Lowest level of an octomino with free, attractive and hard walls

A B C · ·
D E F G H

In the union of these 8 unit squares, a particle has the energy ∫|∇ψ|² + ∮αψ², so that ∂ψ/∂n + αψ = 0 on the boundary. Here α = ∞ (hard, ψ = 0) along the left of AD and the top of ABC; α = −0.5 along the bottom of DEFGH and the right of C; and α = 0 (free, or Neumann) on every other wall. Bound the lowest eigenvalue λ, in the continuum, and decide its sign. Also bound s = ∫ψ² over the walls with α = −0.5, for the normalized ground state.

Bounds are rounded outwards (lower ones down, upper ones up). Gaps and the bounds on s come from the printed numbers.

Along a straight run of squares, the energy per unit probability is at least the lowest level of an interval with the same length and end coefficients.

direction | runs | length | α at the ends | level ≥
along x | ABC | 3 | −0.5, ∞ | −0.1843
along x | DEFGH | 5 | 0, ∞ | 0.0986
along y | AD, BE, CF | 2 | −0.5, ∞ | 0
along y | G, H | 1 | −0.5, 0 | −0.5956

No square's two runs are cheaper than G's, so slicing gives λ ≥ −0.497.

From above, try a piecewise bilinear ψ with these corner values:

 0  0  0  0  ·  ·
 0  1  3  6 11 12
 0  2  6 10 14 16

Summed over A to H, ∫|∇ψ|² = (4 + 34 + 144 + 16 + 82 + 148 + 196 + 88)/6 = 356/3 and ∫ψ² = (4 + 52 + 252 + 28 + 364 + 1480 + 3880 + 6364)/36 = 3106/9. The integral of ψ² is 1400/3 where α = −0.5. So λ ≤ −516/1553 ≤ −0.3322.

Hersch's method gives each shared edge its own number p, and adds p∫ψ² over that edge to the energy on one side and −p∫ψ² on the other, which changes nothing in total. Each square then separates into intervals with these Robin coefficients at their ends (α at walls), and λ is at least the lowest square's level. The table gives each interval's two coefficients and its ground state, with rounded constants and coordinates measured within the square, and adds up the exact levels, each rounded down.

square | x ends: ground state | y ends: ground state | level ≥
A | (∞, −1.12): sinh(0.607x) | (−1, ∞): (1−y) | −0.3688
B | (1.12, −0.731): sinh(0.618x + 0.62) | (−0.996, ∞): sin(0.110(1−y)) | −0.3815 + 0.0119 = −0.3696
C | (0.731, −0.5): sinh(0.353x + 0.53) | (−1.08, ∞): sinh(0.494(1−y)) | −0.1250 − 0.2439 = −0.3689
D | (∞, −1.12): sinh(0.607x) | (−0.5, 1): 1 + 1.00(1−y) | −0.3688
E | (1.12, −0.725): sinh(0.608x + 0.61) | (−0.5, 0.996): sinh(0.0414(1−y) + 0.042) | −0.3696 − 0.0018 = −0.3714
F | (0.725, −0.659): sinh(0.635x + 1.4) | (−0.5, 1.08): sin(0.183(1−y) + 0.17) | −0.4032 + 0.0335 = −0.3697
G | (0.659, −0.243): cos(0.474x − 0.95) | (−0.5, 0): cosh(0.772(1−y)) | 0.2242 − 0.5956 = −0.3714
H | (0.243, 0): cos(0.474(1−x)) | (−0.5, 0): cosh(0.772(1−y)) | 0.2245 − 0.5956 = −0.3711

Hence λ ≥ −0.3714, set by E and G. Subdividing tightens this. Each row below uses the optimal p on its grid for the lower bound, and Rayleigh–Ritz with piecewise biquadratic functions for the upper one. The best trial state's kinetic energy is 0.362. Graded parts grow as 1:3:5:… from both ends.

parts per side | numbers p | functions | lower | upper | gap/kinetic energy | time
1 | 9 | 36 | −0.3709 | −0.3642 | 1.9% | 5 ms
2 equal | 50 | 136 | −0.3679 | −0.3650 | 0.80% | 9 ms
4 graded | 228 | 528 | −0.36620 | −0.36540 | 0.22% | 20 ms
8 graded | 968 | 2080 | −0.36569 | −0.36547 | 0.061% | 60 ms
16 graded | 3984 | 8256 | −0.365540 | −0.365486 | 0.015% | 0.4 s

The attraction pulls λ below zero, which the bilinear trial state is the first to prove.

If α = −0.5 is changed to β, the old ground state shows that the new level is at most −0.365486 + (β + 0.5)s.

β | lower | upper | hence
−0.75 | −0.76222 | −0.76214 | s ≤ 1.59
−0.55 | −0.43954 | −0.43944 | s ≤ 1.49
−0.45 | −0.29412 | −0.29401 | s ≥ 1.42
−0.25 | −0.03145 | −0.03131 | s ≥ 1.33

The best biquadratic trial state has s = 1.45, with 98.0% along the bottom of DEFGH and 2.0% along the right of C.